Casimir inequalities for a spin-½ Heisenberg strip with four sites, one square and one pendant spin per cell

Each cell n ∈ ℤ has spins aₙ, bₙ, cₙ and dₙ of length ½ (ħ = 1), and

H = Σₙ [aₙ·bₙ + aₙ·cₙ + dₙ·aₙ₊₁ + aₙ·aₙ₊₁ + cₙ·dₙ].

Bound the ground-state energy per cell, e, in exact rationals by adding angular momenta.

Bounds and percentage ranges are rounded outwards (lower ends down, upper ends up), but a fraction's decimal after ≈ is rounded to the nearest. The gap and percentages come from the printed bounds.

Averaged over n, let x = ⟨aₙ·bₙ⟩, y = ⟨aₙ·cₙ + dₙ·aₙ₊₁⟩/2, z = ⟨aₙ·aₙ₊₁⟩ and u = ⟨cₙ·dₙ⟩, so that e = x + 2y + z + u. A block here is two groups of spins, with one coupling inside each and one between them. The pairs in a group of total length A add up to [A(A + 1) − Σs(s + 1)]/2, and groups of lengths A ≥ B have a scalar product in [−B(A + 1), AB]. A block's lowest level, averaged over its images under the lattice's symmetries, is a linear inequality on the means, and a linear program combines these.

Single bonds give x ≥ −3/4, y ≥ −3/4, z ≥ −3/4 and u ≥ −3/4, so e ≥ −3/4 − 3/2 − 3/4 − 3/4 = −15/4 = −3.75.

Blocks of three spins:
- a₁·(b₁ + a₂) ≥ −½×(1 + 1), so x + z ≥ −1 (the last optimum had −3/2).
- a₂·(d₁ + c₂) ≥ −½×(1 + 1), so y ≥ −1/2 (was −3/4).
- d₁·(c₁ + a₂) ≥ −½×(1 + 1), so y + u ≥ −1 (was −3/2).
Then e = (x + z) + y + (y + u) ≥ −1 − 1/2 − 1 = −5/2 = −2.5. An optimal point is x = −1/2, y = −1/2, z = −1/2, u = −1/2.

Blocks of four spins:
- a₂·(d₁ + b₂ + c₂) ≥ −½×(3/2 + 1), so x + 2y ≥ −5/4 (was −3/2).
- a₂·(a₁ + b₂ + a₃) ≥ −½×(3/2 + 1), so x + 2z ≥ −5/4 (was −3/2).
Then e = (1/2)(x + 2y) + (1/2)(x + 2z) + (y + u) ≥ −5/8 − 5/8 − 1 = −9/4 = −2.25. An optimal point is x = −3/4, y = −1/4, z = −1/4, u = −3/4. Such blocks of five or six gain nothing in x, y, z and u alone.

All two-group blocks of up to six among nine consecutive spins (ordered a₁, b₁, c₁, d₁, a₂, …), with 21 unknowns, stay at −9/4.

From above, take products of blocks in which two groups at full length are coupled to their least total spin. The projection theorem gives the moments, and a bond between blocks has their product. Periods of 1 and 2 cells were searched.
- Single spins, repeated every two cells: point a₁, d₁, b₂, c₂ up and b₁, c₁, a₂, d₂ down. Then x = −1/4, y = −1/4, z = −1/4 and u = −1/4, so e ≤ −5/4 = −1.25.
- Pairs, repeated every cell: couple a₁ with b₁ to a singlet, so that ⟨a₁·b₁⟩ = −3/4; likewise c₁ with d₁. Then x = −3/4, y = 0, z = 0 and u = −3/4, so e ≤ −3/2 = −1.5.
- Up to five spins, repeated every two cells: couple c₁ with d₁ to a singlet, so that ⟨c₁·d₁⟩ = −3/4; couple b₂ + c₂ + a₃ (spin 3/2) with a₂ + d₂ (spin 1) to total spin ½, pointing up, so that, for example, ⟨a₂·b₂⟩ = −5/12, ⟨bᶻ₂⟩ = 5/18 and ⟨aᶻ₂⟩ = −1/6; point b₁ down. Then x = (−5/36 − 5/12)/2 = −5/18, y = (2×0 − 2×5/12)/4 = −5/24, z = (−5/108 − 5/12)/2 = −25/108 and u = (−3/4 − 5/12)/2 = −7/12, so e ≤ −163/108 ≈ −1.5093.

Numerically, locally translation-invariant density matrices on 11 spins certify e ≥ −1.917 (1 s for the best cluster tried), and a matrix-product state of bond dimension 32 certifies e ≤ −1.883 (0.8 s). The gap between the rational bounds −9/4 and −163/108 is 0.741, about 39% of |e| ≈ 1.883. By the numerical bounds, the rational lower bound's own error is 44 to 50% of that gap.

The matrix-product state has x = −0.501, y = −0.275, z = −0.225 and u = −0.609 (uncertified). Its excess over −9/4 is the sum of each inequality's slack times its multiplier:

inequality | slack | multiplier | product
x + 2y ≥ −5/4 | 0.199 | 1/2 | 0.100
x + 2z ≥ −5/4 | 0.299 | 1/2 | 0.150
y + u ≥ −1 | 0.116 | 1 | 0.116

These products, from the rounded means, add up to 0.366.